Onsager's bound for 92 line charges in a round harmonic trap

92 classical line charges (or point vortices) move in a plane: 30 of kind A (charge q = 3, stiffness s = 1), 20 of kind B (charge q = 1, stiffness s = 2), 2 of kind C (charge q = 2, stiffness s = 3) and 40 of kind D (charge q = 1, stiffness s = 4). A pair at distance r has the energy −qq′ ln r, and the trap gives each particle qsρ²/2, where ρ is its distance from the centre. A charge 10 of the same sign is fixed at the centre. Enclose the lowest energy E₀.

Bounds are rounded outwards (lower ones down, upper ones up). Percentage gaps come from the printed bounds.

Onsager's idea is to smear each charge over a disc of radius a. By Newton's theorem that can only lower the repulsions, and it adds the self-energy q²(1/8 − ½ ln a). The result is a charged fluid, whose energy is convex in its density, so it can't lie below the fluid's equilibrium.

The fluid. A layer that encloses the charge y balances at ρ² = y/s, and adds (y/2)(1 − ln(y/s)) per unit charge, whose integral is y²(3/8 − ¼ ln(y/s)). Stiffer kinds lie inside, with empty gaps between them.
kind | y | ρ | energy
D | 10 to 50 | 1.581 to 3.536 | −655.7
C | 50 to 54 | 4.082 to 4.243 | −192.7
B | 54 to 74 | 5.196 to 6.083 | −1580.7
A | 74 to 164 | 8.602 to 12.806 | −20366.7
The total is −22795.8.

Smearing also raises a particle's trap energy by (1/4)qsa². The two costs are least at a² = q/s, when the disc has the fluid's density, and then total q²(3/8 − ½ ln a). The table uses the unrounded a.
kind | a | cost each | cost in all
A | 1.7321 | 0.90312 | 27.1
B | 0.7071 | 0.54829 | 11.0
C | 0.8165 | 1.90547 | 3.8
D | 0.5 | 0.72157 | 28.9
Subtracting 70.8 gives E₀ ≥ −22866.6.

The best of 300 numerical descents gives −22866.6 ≤ E₀ ≤ −22854.9. Its particles lie at these ρ:
kind | fluid | crystal | 2a | median distance to the nearest particle of any kind
A | 8.60–12.81 | 15 at 9.91–9.95, 15 at 11.68 | 3.46 | 2.85
B | 5.20–6.08 | 20 at 5.60–5.71 | 1.41 | 1.63
C | 4.08–4.24 | 2 at 4.07 | 1.63 | 1.40
D | 1.58–3.54 | 10 at 1.97–1.98, 8 at 2.33–2.46, 2 at 2.68, 20 at 2.97–3.25 | 1.00 | 0.85

Overlapping discs account for 6.8% of the gap (uncertified, from unrounded values): 30 AA pairs within 3.46, the closest at 2.85 (6.3%) and 56 DD pairs within 1.00, the closest at 0.81 (0.5%). The rest is the smeared crystal's energy above the fluid's. Relative to Σq² = 338, the gap is 3.5%. Other shapes, each at its best size, do no better:
smearing | lower bound | gap
hollow rings | −22882.9 | 8.3%
Gaussian clouds | −22873.1 | 5.4%
discs of one radius, 1.058 | −22913.1 | 17%